The scattering parameter of the finite-range potential r²(1 − r⁶)² in four dimensions, ℓ = 0, bounded by its Born series

In the continuum in four dimensions, H = −∇² + g v(r) (ħ = 1, mass ½), with v(r) = r²(1 − r⁶)² for r < 1 and v = 0 beyond. At zero energy and ℓ = 0 the radial function R approaches 1 − a/r². How tightly do N Born terms confine a at g = 250 and g = −20, and what changes with ℓ = 1?

Bounds are rounded outwards (lower ones down, upper ones up), as is the limit on the eigenvalues x, but coefficients in formulas go to the nearest. Percentages, except shares of μ, come from the printed numbers.

Expand R = Σ(−g)ⁿfₙ from the free solution f₀ = 1. Later orders are bounded and solve −fₙ₊₁″ − 3fₙ₊₁′/r = v fₙ with fₙ₊₁′(1) = −2fₙ₊₁(1). Then a = m₀g − m₁g² + m₂g³ − …, with mₙ = fₙ₊₁(1).

v f₀ = r² − 2r⁸ + r¹⁴
f₁ = 9/160 − r⁴/24 + r¹⁰/60 − r¹⁶/288
m₀ = 1/36 ≈ 0.02777778
v f₁ = 9r²/160 − r⁶/24 − 9r⁸/80 + r¹²/10 + 9r¹⁴/160 − 113r¹⁸/1440 + 17r²⁴/720 − r³⁰/288
f₂ = 11971/4659200 − 3r⁴/1280 + r⁸/1920 + 3r¹⁰/3200 − r¹⁴/2240 − r¹⁶/5120 + 113r²⁰/633600 − 17r²⁶/524160 + r³²/313344
m₁ = 499/418880 ≈ 0.001191272
m₂ ≈ 0.00005228091, m₃ ≈ 2.300021×10⁻⁶, m₄ ≈ 1.012155×10⁻⁷, m₅ ≈ 4.454288×10⁻⁹, m₆ ≈ 1.960250×10⁻¹⁰

These are moments of a positive measure μ on the eigenvalues x of the Birman–Schwinger kernel K = √v (−∇²)⁻¹ √v, and a = ∫ g dμ/(1 + gx). Here Tr K = 9/160 = 0.05625 and Tr K² = 23/11648 ≈ 0.0019746, which exceeds each x², so 0 < x < 1/22. For g > −22, Jensen's inequality for dμ shows that (g/36)/(1 + 4491g/104720) is below a for repulsion and above it for attraction. For x dμ it gives a ≤ g/36 − (499g²/418880)/(1 + 0.0438866g). For (1 − 22x)dμ, whose mean is (m₁ − 22m₂)/(m₀ − 22m₁) ≈ 0.0261766, it gives a ≥ 0.00370134g/(1 + 0.0261766g) + 0.0240764g/(1 + g/22). With m₀m₂ − m₁² ≈ 3.3119×10⁻⁸, m₀m₃ − m₁m₂ ≈ 1.6087×10⁻⁹ and m₁m₃ − m₂² ≈ 6.6569×10⁻¹², the two-point Gauss rule sharpens the first formula to (g/36 + 0.000157992g²)/(1 + 0.0485735g + 0.000201000g²). Decimals are shown rounded, while these formulas, the Born sums and the bounds use unrounded ones. The tables use such rules for N moments, fixing nodes at the ends of the range as needed (Radau, Lobatto), and gaps are relative to a as found by direct integration.

At g = 250 the series diverges, its radius being below m₀/m₁ ≈ 23.32:
N | Born sum | lower | upper | gap
1 | 6.944 | 0.561 | 6.95 | 971%
2 | −67.51 | 0.592 | 0.923 | 50%
3 | 749.4 | 0.609 | 0.726 | 18%
4 | −8235 | 0.6542 | 0.713 | 8.9%
5 | 90610 | 0.6547 | 0.6597 | 0.76%
6 | −996900 | 0.658189 | 0.6595 | 0.20%
7 | 1.097×10⁷ | 0.658199 | 0.658300 | 0.015%
Direct integration (uncertified) gives 0.658283, so the upper bound has 93% of the slack at N = 4. The hard sphere's a ≤ 1 beats the upper bound up to N = 1.

At g = −20 the sector has no bound state, since 20 < 22:
N | Born sum | lower | upper | gap
1 | −0.5556 | −6.12 | −0.55 | 123%
2 | −1.032 | −5.80 | −3.90 | 42%
3 | −1.450 | −5.46 | −4.452 | 22%
4 | −1.818 | −4.90 | −4.5199 | 8.4%
5 | −2.142 | −4.532 | −4.521030 | 0.24%
6 | −2.427 | −4.52142 | −4.52106683 | 0.0078%
Direct integration (uncertified) gives −4.52106718, so the four-term sum misses by 60% and the Gauss rule by 0.026%.

With ℓ = 1, R approaches r − a/r³, R/r = Σ(−g)ⁿfₙ, f₀ = 1 and −fₙ₊₁″ − 5fₙ₊₁′/r = v fₙ with fₙ₊₁′(1) = −4fₙ₊₁(1):
v f₀ = r² − 2r⁸ + r¹⁴
f₁ = 9/320 − r⁴/32 + r¹⁰/70 − r¹⁶/320
m₀ = 9/1120 ≈ 0.008035714
v f₁ = 9r²/320 − r⁶/32 − 9r⁸/160 + 43r¹²/560 + 9r¹⁴/320 − 141r¹⁸/2240 + 23r²⁴/1120 − r³⁰/320
f₂ = 74601/130457600 − 9r⁴/10240 + r⁸/3072 + 9r¹⁰/22400 − 43r¹⁴/141120 − 9r¹⁶/102400 + 47r²⁰/358400 − 23r²⁶/873600 + r³²/368640
m₁ = 109/806400 ≈ 0.0001351687
m₂ ≈ 2.427940×10⁻⁶, m₃ ≈ 4.410974×10⁻⁸
Now Tr K = 9/320 = 0.028125 and Tr K² = 5751/16307200 ≈ 0.00035267, so 0 < x < 1/53. For g > −53, 0.00143959g/(1 + 0.00744207g) + 0.00659612g/(1 + g/53) ≤ a ≤ 9g/1120 − (109g²/806400)/(1 + 0.0179623g). At g = 250 that is 0.414 ≤ a ≤ 0.471, around the integrated 0.4362, a gap of 13% instead of 18%. The Gauss rule (9g/1120 + 0.0000351293g²)/(1 + 0.0211926g + 0.0000543373g²) gives a ≥ 0.4337. Numerically, the largest x is 1/54.88 instead of 1/22.72, and its share of μ 91% instead of 97%.